Second-order bounds on the dipole moment μ_y of morpholine

Morpholine, C₄H₉NO, has the SMILES C1COCCN1, whose order numbers its heavy atoms. The conformer taken has these (x, y, z) in Å and their images under x → −x: C1 (−1.21, −0.23, 0.58), C2 (−1.17, 0.23, −0.88), O3 (0, −0.24, −1.53), N6 (0, 0.27, 1.25), H on C1 (−1.28, −1.34, 0.60), H on C1 (−2.09, 0.18, 1.08), H on C2 (−2.02, −0.18, −1.44), H on C2 (−1.22, 1.33, −0.91), H on N6 (0, −0.02, 2.22). Ĥ is the Coulomb Hamiltonian of 8 electrons (40 more are frozen) in 8 orbitals: 9a″² 13a′² 14a′² 15a′² of Hartree–Fock (RHF) in cc-pVDZ, and the span of their 4 most occupied MP2 natural virtuals. Its rounded integrals define a finite-basis problem, not the continuum one. Energies are in Eh, with totals counted from E(RHF) = −286.018 Eh. The Fock levels are 9a″ −0.486 (33% on H), 13a′ −0.454 (42% on O3), 14a′ −0.411 (47% on O3), 15a′ −0.370 (63% on N6), 10a″ 0.652 (43% on N6), 16a′ 0.855, 17a′ 0.941 and 18a′ 0.956. Percentages are uncertified weights of orbitals on atoms (all H together) and, below, of vectors in excitations i → a of the RHF determinant (only the largest are listed).

ψ is the lowest of 924 ¹A′ states (in Cs), and A is the dipole moment μ_y, Σqy over all charges q, about the centre of nuclear charge (in D). Operators are projected on these states. Enclose ⟨A⟩ in ψ with a width quadratic in the error of the trial states φ: configuration interaction with at most a given number of unpaired electrons, the seniority. A sharp floor under the second level may be used. Bounds are rounded outwards. Widths are taken from the printed bounds; other table entries, intermediate steps and diagnostics use unrounded values.

As exceptions, shares of the width and ratios quoted in the text come from the printed numbers. The bound s on the sine of φ's angle to ψ is rounded up.

The one-electron matrix of A has the rounded eigenvalues −1.7, −1.32, −1.16, −0.19, 0.19, 0.49, 0.66, 0.93, and the frozen electrons add 1.75. Filling the unrounded ones from either end with 4 pairs gives A₋ = −7 ≤ A ≤ A₊ = 6.3. The second ¹A′ level (77% 9a″ → 10a″), rounded down, is β = 0.818. A verified Cholesky factorization of Ĥ − β plus a rank-one term proves that only ψ lies below it (this step needs the whole matrix, and is not timed below). Let E and a be the means in φ, r = (Ĥ − E)φ, σ = ‖r‖ and f = (A − a)φ. By Temple and Eckart, the sine of φ's angle to ψ is at most s = σ/√(σ² + (β − E)²).

For x ⊥ φ, subtracting [Ĥ, |x⟩⟨φ| − |φ⟩⟨x|] from A leaves ⟨A⟩ unchanged since ψ is an eigenstate (the hypervirial theorem). In φ, the mean becomes a′ = a − 2⟨r, x⟩ and the spread ρ = ‖f − Kx‖, where K is Ĥ − E projected off φ. Splitting ψ along and across φ then puts ⟨A⟩ between a′ ∓ 2sρ + s²(A∓ − a′ ∓ 2σ‖x‖), and solving Kx ≈ f removes the term linear in s.

Seniority 4 has E = −0.0272 and σ = 0.01200, so s = 0.01200/√(0.01200² + 0.8452²) < 0.0143. It has a = −0.21473, ‖f‖ = 2.047 and ⟨r, f⟩ = −2.35×10⁻⁵. On f, K has mean 1.0952 and root mean square 1.1034, so the best multiple is x = (1.0952/1.1034²) f = 0.899 f, with ρ = 2.047×√(1 − (1.0952/1.1034)²) ≈ 0.25. With x minimizing ρ among m vectors f, Kf, …:
m | ms | ρ | ‖x‖ | a′ | 2sρ | lower | upper
0 | – | 2.05 | 0 | −0.21473 | 0.0581 | −0.28 | −0.15
1 | 2 | 0.250 | 1.84 | −0.21469 | 0.00711 | −0.224 | −0.206
2 | 4 | 0.106 | 1.89 | −0.21478 | 0.00301 | −0.2192 | −0.2104
4 | 7 | 0.0240 | 1.91 | −0.21482 | 0.000683 | −0.2169 | −0.2128
8 | 10 | 0.00165 | 1.91 | −0.21481 | 4.70×10⁻⁵ | −0.2163 | −0.2134
16 | 15 | 3.20×10⁻⁶ | 1.91 | −0.21481 | 9.09×10⁻⁸ | −0.2162 | −0.2134

At m = 8 the bounds are −0.21481 − 4.70×10⁻⁵ − 0.000202×(6.79 + 0.046) and −0.21481 + 4.70×10⁻⁵ + 0.000202×(6.51 + 0.046). The two terms in ρ are then 3.2% of the width, against 89% at m = 0. The last x is 41% 9a″ → 10a″, 27% 13a′ → 17a′ and 9.8% 15a′ → 16a′, and its largest contributions to a′ − a are −0.00017 (9a″ 13a′ 14a′ → 10a″ 17a′ 18a′), 0.00015 (9a″ 14a′ 15a′ → 10a″ 17a′ 18a′) and −0.00013 (13a′ 14a′ 15a′ → 16a′ 17a′ 18a′).

Diagonalization gives −0.2148, from which these errors are counted. Each row uses the first m within 15% of its best width, and the last column divides its width by 0.0147, the distance from RHF's −0.2001 to the uncertified true −0.2148 (A₋ or A₊ marks a bound no better than that):
φ | dimension | σ | s | error of a | of the last a′ | width at m = 0 | m used | lower | upper | relative width
RHF | 1 | 0.241 | 0.283 | 0.015 | −0.0011 | 3.6 | 4 | −0.9 | 0.5 | 95
seniority 0 | 70 | 0.206 | 0.243 | 0.014 | 0.00015 | 3.0 | 4 | −0.69 | 0.24 | 63
seniority 2 | 390 | 0.156 | 0.185 | 0.011 | −0.00020 | 2.2 | 4 | −0.49 | 0.05 | 37
seniority 4 | 750 | 0.0120 | 0.0143 | 7.9×10⁻⁵ | 3.5×10⁻⁷ | 0.13 | 8 | −0.2163 | −0.2134 | 0.20
seniority 6 | 910 | 0.00768 | 0.00909 | 3.4×10⁻⁵ | 3.2×10⁻⁷ | 0.076 | 8 | −0.2154 | −0.2142 | 0.082

From seniority 0 to seniority 6, s falls 27-fold, the plain width 39-fold and the corrected one 780-fold. The RHF value, −0.20012, is first excluded by seniority 4, and seniority 6 proves that correlation in this space lowers ⟨A⟩ by 0.0140 to 0.0153 D. ⟨A⟩ is negative, as seniority 4 is the first to prove. Of the uncertified shift, −0.0147, changes of occupation (chiefly 14a′ −0.007, 15a′ −0.009, 16a′ +0.007, 17a′ +0.007 and 18a′ +0.007) supply −0.0002. The other −0.0145 is off-diagonal, A_pq times the density matrix, with its largest terms from 9a″–10a″ (2×0.901×(−0.0113) ≈ −0.020) and 13a′–18a′ (2×0.379×0.00466 ≈ 0.0035).